Completing the square for HeH₅⁶⁺ as a pentagonal pyramid

Nuclei 1–5 (charge 1) are at height z = 0, 0.85 from the z axis, at azimuths 0°, 72°, …, 288°; nucleus 6 (charge 2) is at (0,0,0.6). They are held fixed. An electron in ℝ³, at distances r₁, …, r₆ from them, has H = −½Δ − 1/r₁ − … − 1/r₅ − 2/r₆ in atomic units. We bound its ground energy E from below by an inequality that holds point by point.

Bounds are rounded outwards (lower ones down, upper ones up). Gaps, and the percentages of them closed, come from the printed numbers.

For any real vector field F, ‖∇ψ + Fψ‖² ≥ 0 shows that E is at least the infimum of W = V + ½div F − ½|F|², V being H's potential. With unit vectors uᵢ pointing away from the nuclei, div uᵢ = 2/rᵢ. So F = u₁ + u₂ + u₃ + u₄ + u₅ + 2u₆ cancels V exactly, but reaches |F| = 7 far away and proves only E ≥ −24.5.

The point group C₅v makes the sites within {1–5} equivalent. The distances are
site | to 1 | to 2 | to 3 | to 4 | to 5 | to 6
1 | 0 | 0.999 | 1.62 | 1.62 | 0.999 | 1.04
6 | 1.04 | 1.04 | 1.04 | 1.04 | 1.04 | 0

Keep those cusps but let F = Σ fᵢuᵢ weaken with tᵢ = rᵢ/(rᵢ + 1). Then V + ½div F = Σ [(fᵢ − Zᵢ)/rᵢ + ½uᵢ·∇fᵢ], Zᵢ being the charges. Tuning the coefficients, and then searching among round ones nearby, gives
f₁ = 1 − 1.5t₁ − 4.6t₁² + 3.2t₁(t₂+t₅) − 1.1t₁(t₃+t₄) + t₁t₆,
f₆ = 2 − 3.9t₆ − 3.8t₆² + 1.8t₆(t₁+t₂+t₃+t₄+t₅),
and the others by symmetry. Far away every t is 1, so Σ fᵢ = 5×0.1 + 3.3 = 3.8 and W = −7.22. At some nearer points, in floating point, with W from the two rounded columns before it:
point | all tᵢ | all fᵢ | V + ½div F | ½F² | W
centroid | 0.46 0.46 0.46 0.46 0.46 0.33 | 0.38 0.38 0.38 0.38 0.38 1.66 | −6.196 | 1.038 | −7.234
midway 1–2 | 0.33 0.33 0.56 0.61 0.56 0.48 | 0.67 0.67 0.14 0.40 0.14 1.32 | −5.325 | 1.671 | −6.996
midway 1–6 | 0.34 0.47 0.56 0.56 0.47 0.34 | 0.67 0.27 0.26 0.26 0.27 1.69 | −5.814 | 1.011 | −6.825
midway 1–3 | 0.45 0.37 0.45 0.52 0.52 0.40 | 0.38 0.60 0.38 0.33 0.33 1.50 | −5.971 | 1.114 | −7.085
1 beyond 1, seen from the centroid | 0.50 0.64 0.72 0.72 0.64 0.66 | 0.69 0.12 0.24 0.24 0.12 1.59 | −2.176 | 4.311 | −6.487
At a nucleus W stays finite, but can depend on the direction of approach: −5.63 ± 0.92 at 1 and −6.45 ± 0.02 at 6. The lowest value that a search finds is −7.247, at the distances 0.91, 0.90, 0.90, 0.90, 0.90, 0.90 from the nuclei. Points prove nothing between them, so interval arithmetic covers space, up to symmetry, with about 80000 boxes, and proves W ≥ −7.25 in all of them and beyond. Hence E ≥ −7.25.

W is concave in the coefficients, so tuning them is a convex problem. The proved floors below come from unrounded coefficients, tuned with a penalty on their size and a margin far away to spare boxes; the last column is the optimum without those, on sample points and uncertified. If ten million boxes give no proof, the penalty is raised, and the table counts only the last try. Gaps are measured from the top of −6.9860 ≤ E ≤ −6.9829, which 18 Sturmian shells give in 3.9 s.
terms in fᵢ | coefficients | E ≥ | gap/(−E) | boxes | time | optimum
tᵢ | 2 | −9.96 | 43% | 2000 | 0.5 s | −9.93
up to tᵢ² | 4 | −9.45 | 35% | 2000 | 0.4 s | −9.36
up to tᵢ⁴ | 8 | −7.72 | 11% | 30000 | 1.0 s | −7.69
up to tᵢ², tᵢtⱼ | 8 | −7.23 | 3.5% | 90000 | 1.8 s | −7.21
up to tᵢ³, tᵢtⱼ | 10 | −7.12 | 2.0% | 200000 | 3.2 s | −7.11
up to tᵢ⁴, tᵢtⱼ, tᵢ²tⱼ, tᵢtⱼ² | 20 | −7.026 | 0.62% | 2000000 | 18 s | −7.024

From the optimum −9.36, two more powers of tᵢ close 70% of the gap, and the products tᵢtⱼ instead close 90%. In the second row, 70% of the optimum's Lagrange multipliers sit within 0.05 of {1–5}, where W swings over −7.68 ± 1.68 with the direction. With the products that swing is ± 0.82. Leaving out one product and its symmetric partners lowers the optimum −7.21 to −7.82 for t₁t₆ (1.04 apart), −7.31 for t₁t₃ (1.62 apart) and −7.29 for t₁t₂ (0.999 apart).